Weighted Anderson clusters for the spin-(½, 1) Heisenberg ladder with unequal legs

Each cell n ∈ ℤ has spins aₙ and bₙ of lengths ½ and 1 (ħ = 1), and

H = Σₙ [aₙ·aₙ₊₁ − bₙ·bₙ₊₁ + 1.5 aₙ·bₙ].

Bound the ground-state energy per cell, e, by sharing each coupling among its copies in a finite cluster, equally and then optimally.

Gaps come from the printed, rounded bounds.

If the translates of K add up to H, then e is at least K's lowest level. All bounds are verified and rounded outwards. On the consecutive sites a₁, b₁, a₂, b₂ (written a₁…b₂), equal shares give

K = a₁·a₂ − b₁·b₂ + (3/4) (a₁·b₁ + a₂·b₂).

For total spin 1, with a₁ + b₁ and a₁ + b₁ + a₂ of lengths (½, 0), (½, 1), (3/2, 1) or (3/2, 2), the matrix is [[−1/2, 25√2/24, −2/3, 0], [25√2/24, −13/24, −√2/6, −√10/6], [−2/3, −√2/6, 47/48, 17√5/48], [0, −√10/6, 17√5/48, 25/16]]. The sectors of K begin at −0.25 for total spin 0 (2 multiplets), −2.084 for 1 (4), −1.831 for 2 (3) and 0 for 3 (1). The lowest is a root of 32λ³ − 20λ² − 159λ + 45. So e ≥ −2.084.

On b₁…b₃, equal shares give

K = a₂·a₃ − (1/2) (b₁·b₂ + b₂·b₃) + (3/4) (a₂·b₂ + a₃·b₃).

The sectors of K begin at −1.066 for total spin 0 (4 multiplets), −1.733 for 1 (9), −2.153 for 2 (8), −1.856 for 3 (4) and 0 for 4 (1). So e ≥ −2.153.

The lowest multiplet has ⟨b₁·b₂⟩ = 0.93 and ⟨b₂·b₃⟩ = 0.59; ⟨a₂·b₂⟩ = −0.90 and ⟨a₃·b₃⟩ = −0.99. To first order, moving part of a positive coupling to a copy with a higher mean, or of a negative coupling to a copy with a lower mean, raises the level. Optimizing and rounding gives

K = a₂·a₃ − 0.1 b₁·b₂ − 0.9 b₂·b₃ + 0.9 a₂·b₂ + 0.6 a₃·b₃.

The sectors of K begin at −1.862 for total spin 0, −1.939 for 1, −2.079 for 2, −1.886 for 3 and 0 for 4. So e ≥ −2.079.

Matrix-product states of bond dimension χ give e ≤ −2.020 (χ = 2), −2.0435 (χ = 4) and −2.0445 (χ = 8 to 48). For 9 of the 15 clusters tried, picked by their results, the table has the lower bound with equal shares, that level's total spin, and the bound with optimized shares. A gap is the distance to −2.0445 as a fraction of |e| ≈ 2.0445.

cluster | spins | states | equal shares | total spin | gap | optimized | gap | time
a₁…b₂ | 4 | 36 | −2.084 | 1 | 1.9% | −2.084 | 1.9% | 0.01 s
b₁…b₃ | 5 | 108 | −2.153 | 2 | 5.3% | −2.079 | 1.7% | 0.02 s
a₁…b₃ | 6 | 216 | −2.068 | 3/2 | 1.1% | −2.060 | 0.76% | 0.03 s
b₁…b₄ | 7 | 648 | −2.108 | 5/2 | 3.1% | −2.060 | 0.76% | 0.09 s
a₁…b₄ | 8 | 1296 | −2.062 | 2 | 0.86% | −2.0523 | 0.38% | 0.2 s
b₁…b₅ | 9 | 3888 | −2.090 | 3 | 2.2% | −2.0523 | 0.38% | 0.8 s
a₁…b₅ | 10 | 7776 | −2.058 | 5/2 | 0.66% | −2.0494 | 0.24% | 2 s
b₁…a₆ | 10 | 7776 | −2.181 | 7/2 | 6.7% | −2.0523 | 0.38% | 4 s
a₁…a₆ | 11 | 15552 | −2.139 | 3 | 4.6% | −2.0494 | 0.24% | 3 s

So −2.0494 ≤ e ≤ −2.0445. The lower bound comes from the row a₁…b₅, whose shares are listed below. Optimized, a₁…b₄ already beats the −2.058 of ten spins with equal shares. The cluster b₁…a₆, which cuts a₁·a₂, b₀·b₁, a₁·b₁ on the left and a₆·a₇, b₅·b₆, a₆·b₆ on the right, leaves an optimized gap of 0.0078, which is 1.6 times the 0.0049 of a₁…b₅, which cuts a₀·a₁, b₀·b₁ on the left and a₅·a₆, b₅·b₆ on the right. On a₁…b₄ optimizing gains 0.0097. With the rest kept equal, reweighting aₙ·aₙ₊₁ alone recovers under 0.1% of the unrounded gain; bₙ·bₙ₊₁ alone, 0.4%; aₙ·bₙ alone, 77% (separate gains need not add up).

On a₁…b₅, the rounded shares below, listed from left to right, prove e ≥ −2.0494. At the optimum, some state of the lowest level gives all copies of a term one mean. The means are uncertified.

term | copies' means at equal shares | new shares | common mean at the optimum | trial state
aₙ·aₙ₊₁ | 0.14, 0.14, 0.14, 0.14 | 0.23, 0.27, 0.27, 0.23 | 0.134 | 0.129
bₙ·bₙ₊₁ | 0.76, 0.78, 0.78, 0.76 | −0.19, −0.31, −0.31, −0.19 | 0.754 | 0.744
aₙ·bₙ | −0.97, −0.94, −0.94, −0.94, −0.97 | 0.1, 0.39, 0.52, 0.39, 0.1 | −0.952 | −0.953

Periodic rings have the uncertified energies per cell −2.0467 for 4 cells (inside [−2.0494, −2.0445]), −2.0452 for 5 (inside) and −2.0448 for 6 (inside).

With coupling J on aₙ·bₙ, the cluster b₁…b₃ has these rounded best shares. The upper bounds use χ ≤ 16.

J | equal-share bound | shares of bₙ·bₙ₊₁ | aₙ·bₙ | e ≥ | e ≤
0.375 | −1.758 | 0, −1 | 0.1875, 0.1875 | −1.756 | −1.462
0.75 | −1.780 | 0, −1 | 0.375, 0.375 | −1.772 | −1.532
2.25 | −2.873 | 0, −1 | 1.25, 1 | −2.804 | −2.767
3 | −3.605 | 0, −1 | 1.5, 1.5 | −3.533 | −3.499